A Delsarte–Yudin test of the axes through a Reed–Solomon code of length 8 and dimension 3 over GF(9) as a ground state of 1/r² on ℝP⁶³

N = 729 undirected axes in ℝ⁶⁴ act as classical particles. Two at an angle θ have the distance r = sin θ. The energy E sums 1/r² over all 265356 pairs, and E₀ is its minimum. The candidate is the axes through the values of all polynomials of degree below 3 over GF(9) at 8 fixed points, with each symbol replaced by a vertex of a regular simplex in ℝ⁸ centred at 0 and the whole vector normalized.

Bounds are rounded outwards (lower ones down, upper ones up). Unlike other decimals, differences from a bound (also as percentages) use its printed value.

Words that differ in w places have the inner product 1 − (9/64)w. Any 3 symbols determine a word, so inclusion–exclusion counts its partners as 224 at w = 6, 192 at w = 7, 312 at w = 8. For axes these inner products are squared.

With t = cos²θ, a pair has f(t) = 1/(1 − t). The zonal polynomials of ℝP⁶³ are P₁ = (64t − 1)/63, P₂ = (1496t² − 132t + 1)/1365, P₃ = (22848t³ − 4760t² + 204t − 1)/18291, P₄ = (269952t⁴ − 99456t³ + 10080t² − 280t + 1)/180297, P₅ = (18716672t⁵ − 10528128t⁴ + 1889664t³ − 124320t² + 2520t − 7)/9956401, … Decimals are calculated from unrounded values, and then rounded.
t | partners n | f | P₁ | P₂ | P₃ | P₄ | P₅
1/4096 | 192 | 4096/4095 | −1/64 | 1487/2097152 | −5.1964×10⁻⁵ | 5.1706×10⁻⁶ | −6.4201×10⁻⁷
1/64 | 312 | 64/63 | 0 | −17/33280 | 217/3567616 | −7.0848×10⁻⁶ | 8.6596×10⁻⁷
25/1024 | 224 | 1024/999 | 1/112 | −0.00097507 | 8.0683×10⁻⁵ | −6.5401×10⁻⁶ | 4.3622×10⁻⁷
So E/N = ½ Σ n f = 369.30244. The candidate's structure factors S_k = 1 + Σ n P_k are S₁ = 0, S₂ = 0.75835, S₃ = 1.0271, S₄ = 0.99732, S₅ = 1.0002, so it's a 1-design. Any configuration's S_k are sums of squares, and for h = Σ c_k P_k,
2E/N = 729c₀ − h(1) + Σ n (f − h) + Σ_(k≥1) c_k S_k.
A bound needs h ≤ f and c₁, c₂, … ≥ 0.

Interpolating f at its own 1/4096, 1/4096, 1/64, 1/64, 25/1024, 25/1024 gives Newton coefficients 4096/4095, 1.0004885, 1.0163692, 1.0325021, 1.0583405, 1.0848255, and h = 1.0163934 + 1.0819402 P₁ + 1.1461002 P₂ + 1.1870551 P₃ + 1.0737188 P₄ + 0.57707681 P₅. It proves E₀/N ≥ 367.434, and misses the candidate by (c₂S₂ + c₃S₃ + c₄S₄ + c₅S₅)/2 ≈ 1.87.

With S₁ = 0 the 728 partners have the mean t = 95/6656, so Jensen's inequality suggests a tangent nearby. At t = 1/70, f = 70/69 and f′ = 4900/4761, so the tangent is h = 25795/25392 + (8575/8464) P₁. The slack f − h = (4900/4761)(t − 1/70)²/(1 − t) is nonnegative on [0, 1). Hence E₀/N ≥ (729c₀ − h(1))/2 = (729 × 25795/25392 − 140/69)/2, and
369.2705 ≤ E₀/N ≤ 369.3025.

These bounds differ by 0.0320, which is 4.8% of the 0.665 saved over random positions. Of the slack, 61.1% comes from t = 1/4096, 0.9% from t = 1/64 and 38.0% from t = 25/1024.